Bounds on the addition energy of a seven-site cluster with 13 bonds in the Hubbard model

The seven sites have one orbital each, and the 13 bonds are 1–2–…–7, 1–6, 1–7, 2–5, 2–7, 3–5, 4–7 and 5–7. The Hamiltonian is H = −t Σ hᵢⱼ + U Σ nᵢ↑nᵢ↓, where hᵢⱼ = Σσ (c†ᵢσ cⱼσ + h.c.) hops along a bond. Here t = 1 and U = 4, so energies are in units of t.

E(N) is the lowest energy of this finite lattice model with N electrons and any spin. We bound Δ = E(9) + E(7) − 2E(8).

Bounds are rounded outwards (lower ones down, upper ones up). Differences and percentages come from the printed numbers.

The one-electron levels are −3.8774, −1.2470, −0.2611, 0.4450, 0.8717, 1.8019 and 2.2668, so eight free electrons close a shell below a gap of 0.4267. Site by site, the frontier orbitals are (0.23, 0, −0.23, 0.52, −0.42, −0.52, 0.42) at 0.4450 and (0.50, −0.33, 0.50, 0.25, −0.36, 0.25, −0.36) at 0.8717.

energy | N = 7 | N = 8 | N = 9 | second difference
free electrons | −10.3260 | −9.8810 | −9.0093 | 0.4267
least interaction energy | 0 | 4 | 8 | 0
best determinant found (upper bounds) | −4.176 | −1.421 | 2.047 | 0.713
Lanczos vector (upper bounds) | −5.035 | −2.354 | 1.262 | 0.935

The Lanczos vectors have spins 1/2, 0 and 1/2. To prove Δ > 0, lower bounds on E(7) and E(9) must add up to more than 2×(−2.354) = −4.708. For each N we minimize ⟨H⟩ over moments for which ⟨A†B⟩ is a positive semidefinite matrix and ⟨A†(Σnᵢ − N)⟩ = 0, averaging over the symmetry (1↔3, 4↔6, 5↔7), and verify the dual solution in interval arithmetic. For N = 7 and 9 every multiplet has a member with total Sᶻ = ½, so that is fixed too. Rung 0 draws A and B from 1, cᵢσ, nᵢ, nᵢ↑nᵢ↓, cᵢ↑cᵢ↓ and the spins Sᵢ, and each later rung adds a family, all together with adjoints, spin-rotated images and i ↔ j.

rung | added | most moments | seconds | E(7) ≥ | E(8) ≥ | E(9) ≥ | Δ ≥ | Δ ≤
0 | – | 159 | 0.08 | −10.168 | −5.879 | −1.010 | −6.470 | 7.985
1 | nᵢ↓cᵢ↑ on the 7 sites | 225 | 0.1 | −6.267 | −3.435 | 0.430 | −1.129 | 3.097
2 | Sᶻᵢcⱼ↑ + S⁻ᵢcⱼ↓ on the 13 bonds | 787 | 0.9 | −5.542 | −2.765 | 0.898 | 0.064 | 1.757
3 | Sᶻᵢcₖ↑ + S⁻ᵢcₖ↓ on the 8 pairs i, k two bonds apart | 1347 | 3.8 | −5.334 | −2.593 | 1.049 | 0.423 | 1.413
4 | nᵢcⱼ↑ on the 13 bonds | 2268 | 19 | −5.306 | −2.553 | 1.087 | 0.489 | 1.333
5 | c†ⱼ↓cᵢ↑cᵢ↓ on the 13 bonds | 3511 | 43 | −5.227 | −2.511 | 1.123 | 0.604 | 1.249
6 | c†ᵢσ cⱼσ′ and cᵢσ cⱼσ′ on the 13 bonds | 3849 | 50 | −5.220 | −2.509 | 1.129 | 0.617 | 1.245

Rung 2 is the first to prove Δ > 0. By the last, eight electrons are favoured over both 7 and 9 for every chemical potential between −2.354 + 5.220 = 2.866 and 1.129 + 2.354 = 3.483. From rung 4 on, the interaction provably widens the free gap of 0.4267. The last brackets on the three energies are 0.185, 0.155 and 0.133 wide, which makes that on Δ 0.628 wide, or 67% of the trial states' |Δ|.

Rung 4 gives these bounds when it is told less about the sector.

rung 4 with | E(7) ≥ | E(8) ≥ | E(9) ≥ | Δ ≥ | Δ ≤
no condition on Sᶻ | −5.336 | −2.553 | 1.065 | 0.437 | 1.333
only ⟨Σnᵢ⟩ = N | −5.336 | −2.553 | 1.064 | 0.436 | 1.333

These are some of the last rung's uncertified moments, with the symmetry-averaged trial states' in brackets.

moment | N = 7 | N = 8 | N = 9
⟨n₁⟩ | 1.009 (1.013) | 1.134 (1.125) | 1.291 (1.284)
⟨n₂⟩ | 1.017 (1.023) | 1.119 (1.098) | 1.342 (1.347)
⟨n₄⟩ | 1.012 (1.008) | 1.183 (1.202) | 1.314 (1.322)
⟨n₅⟩ | 0.971 (0.968) | 1.124 (1.125) | 1.224 (1.221)
Σ⟨nᵢ↑nᵢ↓⟩ | 0.829 (0.901) | 1.452 (1.511) | 2.250 (2.312)

Around other electron numbers, rung 4 gives:

N | E(N) ≥ | E(N) ≤ | Δ ≥ | trial Δ | Δ ≤
4 | −8.669 | −8.637 | – | – | –
5 | −8.265 | −8.184 | 0.483 | 0.658 | 0.820
6 | −7.216 | −7.073 | 0.575 | 0.927 | 1.213
7 | −5.306 | −5.035 | 0.301 | 0.643 | 1.185
8 | −2.553 | −2.354 | 0.489 | 0.935 | 1.333
9 | 1.087 | 1.262 | 0.089 | 0.325 | 0.675
10 | 5.166 | 5.203 | 0.974 | 1.172 | 1.246
11 | 10.293 | 10.316 | 0.349 | 0.388 | 0.434
12 | 15.815 | 15.817 | – | – | –